H in a magnetic field of 4 and in a cavity of radius 1.5, odd in z: a lower bound from the local energy, built term by term

An electron moves at distance r from a charge 1 fixed at the origin, and at distance ρ from the z axis. A magnetic field of strength 4 is parallel to z. In the symmetric gauge, and with spin left out, it adds 4²/8 times the squared distance from the axis. A hard wall confines it to r ≤ 1.5. E is the lowest level with angular momentum 0 about the z axis that is odd in z. In atomic units
  H = −∇²/2 + V, with V = 2ρ² − 1/r.
A large variational calculation gives E ≈ 3.83265 (computed). The task is to prove a lower bound without a basis set.

The configurations are 0 ≤ ρ ≤ r ≤ 1.5. The lowest state is unique and has no nodes beyond those that its symmetry forces, so it is χ times a function of r and ρ, where χ = z. As ∇²χ = 0, ∇²(χf) = χΔf, where Δf = ∇²f + 2∇χ·∇f/χ. Then
  |∇r|² = 1, |∇ρ|² = 1, ∇r·∇ρ = ρ/r, Δr = 4/r, Δρ = 1/ρ.

The local energy of φ = χ exp(−S) is
  W = Hφ/φ = V + ΔS/2 − |∇S|²/2.
For any state ψ of this form, integration by parts gives ⟨ψ|H − W|ψ⟩ = ∫|∇ψ − ψ∇φ/φ|²/2 ≥ 0, so E ≥ inf W (Barta's inequality). Here S must be finite inside the region. It may have cusps, but no kink across a surface, which would add a delta function to W. W is concave in the coefficients of S, so optimizing them is a convex problem with one constraint for each configuration, and only a few constraints are active. Adding a multiple of f to S changes W at the rate Δf/2 − ∇S·∇f. It can raise the best bound by at most its coefficient times the sum of these rates, weighted by the active constraints' Lagrange multipliers. Limits are for ε → 0⁺. Where W diverges, the constraint is that its leading coefficient is not negative, and the rates are those of that coefficient. The rates use the printed coefficients. Multipliers and optimized values are only computed. The multipliers add up to 1, apart from those where W diverges, and negligible ones are left out. “Proved” means that W ≥ the bound, with its denominators cleared, was verified rigorously for all configurations by Bernstein subdivision. Proved bounds are rounded down, and the gaps and their percentages come from the bounds and E as printed.

Start with S = αr + β ln(2.25 − r²), for which
  W = (2α − 1)/r + 2ρ² − 5β/(2.25 − r²) − 2βr²/(2.25 − r²)² − (α − 2βr/(2.25 − r²))²/2.
With β = −1 and α = 1, E ≥ 2.83 is proved, which leaves a gap of 1.0 to the computed E.
At the optimum, the active constraints are:
  (1) r = 0.89, ρ = 0 (along the axis): multiplier 1
  (2) r = 1.5 − ε, ρ = 0 (at the wall, along the axis): ε²W → −β²/2 − β/2, multiplier 2.9
Constraint (1) lies on ρ = 0, where
  W = (2α − 1)/r − 20β/(9 − 4r²) − 32βr²/(9 − 4r²)² − (α − 8βr/(9 − 4r²))²/2.

Each new term comes from a scan of simple ones, with constants sized from the variational wave function. Every candidate in turn is added, with all the coefficients roughly optimized, and one is picked by how much of the gap it closes, with a penalty for a long Δf. The other candidates shown are sampled afterwards, favouring those that gain, but leaving out any that beat it or nearly tie. Pairs of the candidates shown are tried too, though some may be skipped. A pair is kept only if it looks clearly better than those tried that include the term picked and have no tiny coefficient. The search also tries dropping a term that it added earlier, or changing any constant in it. These tries are reported only when they are adopted.

Round 1. About 70 candidates are tried for a term γf, including these:
  f = ρ⁴, Δf = 16ρ².
  f = ρ², Δf = 4.
  f = r³, Δf = 18r.
  f = ln(2 + r² − ρ²), Δf = 6/(2 + r² − ρ²) − 4r²/(2 + r² − ρ²)² + 4ρ²/(2 + r² − ρ²)².
  f = ρ³/(0.3 + r)², Δf = 9ρ/(0.3 + r)² − 20ρ³/(r(0.3 + r)³) + 6ρ³/(0.3 + r)⁴.
With all the coefficients optimized again:
  f | rates at (1), (2) | weighted sum | best γ | bound
  ρ⁴ | 0, 0 | 0 | no gain (meaning under about 1% of what is left to gain)
  ρ² | 2, 0 | 2 | 0.37 | 3.49
  r³ | 2.7, 0 | 2.7 | 0.15 | 3.20
  ln(2 + r² − ρ²) | −0.54, 0 | −0.54 | −0.70 | 3.22
  ρ³/(0.3 + r)² | 0, 0 | 0 | no gain
Keep ρ², so that S = αr + β ln(2.25 − r²) + γρ².
With γ = 0.37, β = −0.96 and α = 0.9, E ≥ 3.47 is proved, which leaves a gap of 0.36.
At the optimum, the active constraints are:
  (1) r = 0.82, ρ = 0 (along the axis): multiplier 0.61
  (2) r = 0.83, ρ = 0.15 (at 10° to the axis): multiplier 0.18
  (3) r = 0.81, ρ = 0.81 (perpendicular to the axis): multiplier 0.16
  (4) r = 1.38, ρ = 1.38 (perpendicular to the axis): multiplier 0.05
Constraint (3) lies on r = ρ, where
  W = (2α − 1)/ρ + 2γ + 2ρ² − 20β/(9 − 4ρ²) − 32βρ²/(9 − 4ρ²)² − (α + 2γρ − 8βρ/(9 − 4ρ²))²/2.

Round 2. About 70 candidates are tried for a term δf, including these:
  f = r², Δf = 10.
  f = ρ⁴/(3 + r)⁴, Δf = 16ρ²/(3 + r)⁴ − 48ρ⁴/(r(3 + r)⁵) + 20ρ⁴/(3 + r)⁶.
  f = ρ⁴/(3 + r)³, Δf = 16ρ²/(3 + r)³ − 36ρ⁴/(r(3 + r)⁴) + 12ρ⁴/(3 + r)⁵.
  f = ρ⁶, Δf = 36ρ⁴.
  f = ρ⁴/(3 + r), Δf = 16ρ²/(3 + r) − 12ρ⁴/(r(3 + r)²) + 2ρ⁴/(3 + r)³.
  f = rρ², Δf = 4r + 8ρ²/r.
With all the coefficients optimized again:
  f | rates at (1), (2), (3), (4) | weighted sum | best δ | bound
  r² | 1.9, 1.8, 0.99, −21 | 0.59 | 0.30 | 3.60
  ρ⁴/(3 + r)⁴ | 0, 0.00080, −0.0092, −0.18 | −0.010 | −5.2 | 3.50
  ρ⁴/(3 + r)³ | 0, 0.0031, −0.027, −0.85 | −0.046 | −1.3 | 3.50
  ρ⁶ | 0, 0.0089, 2.6, −220 | −11 | −0.0070 | 3.53
  ρ⁴/(3 + r) | 0, 0.045, −0.14, −18 | −0.91 | −0.076 | 3.51
  rρ² | 1.6, 1.6, −0.012, −46 | −1.0 | −0.034 | 3.50
Keep r², so that S = αr + β ln(2.25 − r²) + γρ² + δr².
With δ = 0.3, γ = 0.3, β = −0.91 and α = 0.5, E ≥ 3.58 is proved, which leaves a gap of 0.25.
At the optimum, the active constraints are:
  (1) r = 0.84, ρ = 0 (along the axis): multiplier 0.9
  (2) r = 1.34, ρ = 1.34 (perpendicular to the axis): multiplier 0.1
  (3) r = ε, ρ = 0 (at the origin, along the axis): εW → 2α − 1, multiplier 0.12

Round 3. About 70 candidates are tried for a term ηf, including these:
  f = rρ².
  f = ρ²/(3 + r)², Δf = 4/(3 + r)² − 16ρ²/(r(3 + r)³) + 6ρ²/(3 + r)⁴.
  f = ρ⁶.
  f = ρ, Δf = 1/ρ. It makes εW → η/2 at r = 0.5, ρ = ε, so η ≥ 0.
  f = rρ²/(3 + r), Δf = 4r/(3 + r) + 8ρ²/(r(3 + r)) − 10ρ²/(3 + r)² + 2rρ²/(3 + r)³.
  f = ρ³/r², Δf = 9ρ/r² − 14ρ³/r⁴.
With all the coefficients optimized again:
  f | rates at (1), (2), (3) | weighted sum | best η | bound
  rρ² | 1.7, −32, 0 | −1.7 | −0.099 | 3.718
  ρ²/(3 + r)² | 0.14, −0.74, 0 | 0.052 | 2.8 | 3.692
  ρ⁶ | 0, −140, 0 | −14 | −0.025 | 3.759
  ρ | +∞, −7.1, +∞ | +∞ | 0.063 | 3.643
  rρ²/(3 + r) | 0.44, −6.9, 0 | −0.29 | −0.50 | 3.701
  ρ³/r² | 0, −9.3, 0 | −0.93 | −0.015 | 3.602
Keep ρ⁶, so that S = αr + β ln(2.25 − r²) + γρ² + δr² + ηρ⁶.
With η = −0.024, δ = 0.26, γ = 0.34, β = −1 and α = 0.504, E ≥ 3.757 is proved, which leaves a gap of 0.076.
At the optimum, the active constraints are:
  (1) r = 0.78, ρ = 0 (along the axis): multiplier 0.67
  (2) r = 1.15, ρ = 0.9 (at 52° to the axis): multiplier 0.33
  (3) r = 1.5 − ε, ρ = 0 (at the wall, along the axis): ε²W → −β²/2 − β/2, multiplier 1.3
  (4) r = ε, ρ = 0 (at the origin, along the axis): εW → 2α − 1, multiplier 0.14

Round 4. About 70 candidates are tried for a term ζf, including these:
  f = ln(1 + ρ²), Δf = 4/(1 + ρ²)².
  f = ln(2 + r² − ρ²).
  f = ρ²/(2 + ρ), Δf = 4/(2 + ρ) − 5ρ/(2 + ρ)² + 2ρ²/(2 + ρ)³.
  f = ρ²/(0.3 + r), Δf = 4/(0.3 + r) − 8ρ²/(r(0.3 + r)²) + 2ρ²/(0.3 + r)³.
  f = ρ²/(0.5 + ρ), Δf = 4/(0.5 + ρ) − 5ρ/(0.5 + ρ)² + 2ρ²/(0.5 + ρ)³.
With all the coefficients optimized again:
  f | rates at (1), (2), (3), (4) | weighted sum | best ζ | bound
  ln(1 + ρ²) | 2, −2.7, 0, 0 | 0.45 | 0.035 | 3.770
  ln(2 + r² − ρ²) | −0.14, −0.24, 0, 0 | −0.17 | −0.14 | 3.776
  ρ²/(2 + ρ) | 1, −1.3, 0, 0 | 0.24 | 0.090 | 3.769
  ρ²/(0.3 + r) | 1.9, −2.3, 0, 0 | 0.51 | 0.041 | 3.770
  ρ²/(0.5 + ρ) | 4, −2.3, 0, 0 | 1.9 | 0.017 | 3.768
Keep ln(2 + r² − ρ²), so that S = αr + β ln(2.25 − r²) + γρ² + δr² + ηρ⁶ + ζ ln(2 + r² − ρ²).
With ζ = −0.14, η = −0.03, δ = 0.332, γ = 0.267, β = −1 and α = 0.5, E ≥ 3.775 is proved, which leaves a gap of 0.058.
At the optimum, the active constraints are:
  (1) r = 0.85, ρ = 0 (along the axis): multiplier 0.59
  (2) r = 0.75, ρ = 0.75 (perpendicular to the axis): multiplier 0.31
  (3) r = 1.33, ρ = 0.93 (at 44° to the axis): multiplier 0.1
  (4) r = ε, ρ = 0 (at the origin, along the axis): εW → 2α − 1, multiplier 0.13
  (5) r = 1.5 − ε, ρ = 0 (at the wall, along the axis): ε²W → −β²/2 − β/2, multiplier 0.13

Round 5. About 60 candidates are tried for a term κf, including these:
  f = ρ²/r, Δf = 4/r − 6ρ²/r³.
  f = ρ⁴/r³, Δf = 16ρ²/r³ − 24ρ⁴/r⁵.
  f = ρ³/r².
  f = ρ⁴/r, Δf = 16ρ²/r − 10ρ⁴/r³.
  f = ρ²/(1 + r), Δf = 4/(1 + r) − 8ρ²/(r(1 + r)²) + 2ρ²/(1 + r)³.
  f = ρ²/(0.3 + r).
With all the coefficients optimized again:
  f | rates at (1), (2), (3), (4), (5) | weighted sum | best κ | bound
  ρ²/r | 2.35, −3.58, −3.40, 2, 0 | 0.20 | no gain
  ρ⁴/r³ | 0, −7.6, −1.2, 0, 0 | −2.5 | −0.010 | 3.796
  ρ³/r² | 0, −5.6, −2.2, 0, 0 | −2.0 | −0.018 | 3.798
  ρ⁴/r | 0, −1.5, −6.0, 0, 0 | −1.1 | −0.023 | 3.793
  ρ²/(1 + r) | 1.08, −1.24, −2.58, 0, 0 | −0.0052 | no gain
  ρ²/(0.3 + r) | 1.74, −2.39, −3.18, 0, 0 | −0.032 | no gain
Keep ρ³/r², so that S = αr + β ln(2.25 − r²) + γρ² + δr² + ηρ⁶ + ζ ln(2 + r² − ρ²) + κρ³/r².
With κ = −0.018, ζ = −0.36, η = −0.026, δ = 0.419, γ = 0.185, β = −0.989 and α = 0.5125, E ≥ 3.796 is proved, which leaves a gap of 0.037.

So far, S = 0.5125r − 0.989 ln(2.25 − r²) + 0.185ρ² + 0.419r² − 0.026ρ⁶ − 0.36 ln(2 + r² − ρ²) − 0.018ρ³/r²
gives E ≥ 3.796. The gap is 3.7% of the first one. Optimized, all the terms give 3.798, and leaving out one that was added earlier would give:
  without ρ²: 3.746
  without r²: 3.656
  without ρ⁶: 3.672
  without ln(2 + r² − ρ²): 3.760

The search went further. Those steps are left out, as each gained little or was not proved, but they did lead to a better bound. The best one proved is E ≥ 3.8, which leaves a gap of 0.033, and comes from
  S = 0.5112r − 0.987 ln(2.25 − r²) + 0.185ρ² + 0.427r² − 0.015ρ⁶ − 0.37 ln(2 + r² − ρ²) − 0.016ρ³/r² − 0.015ρ⁴.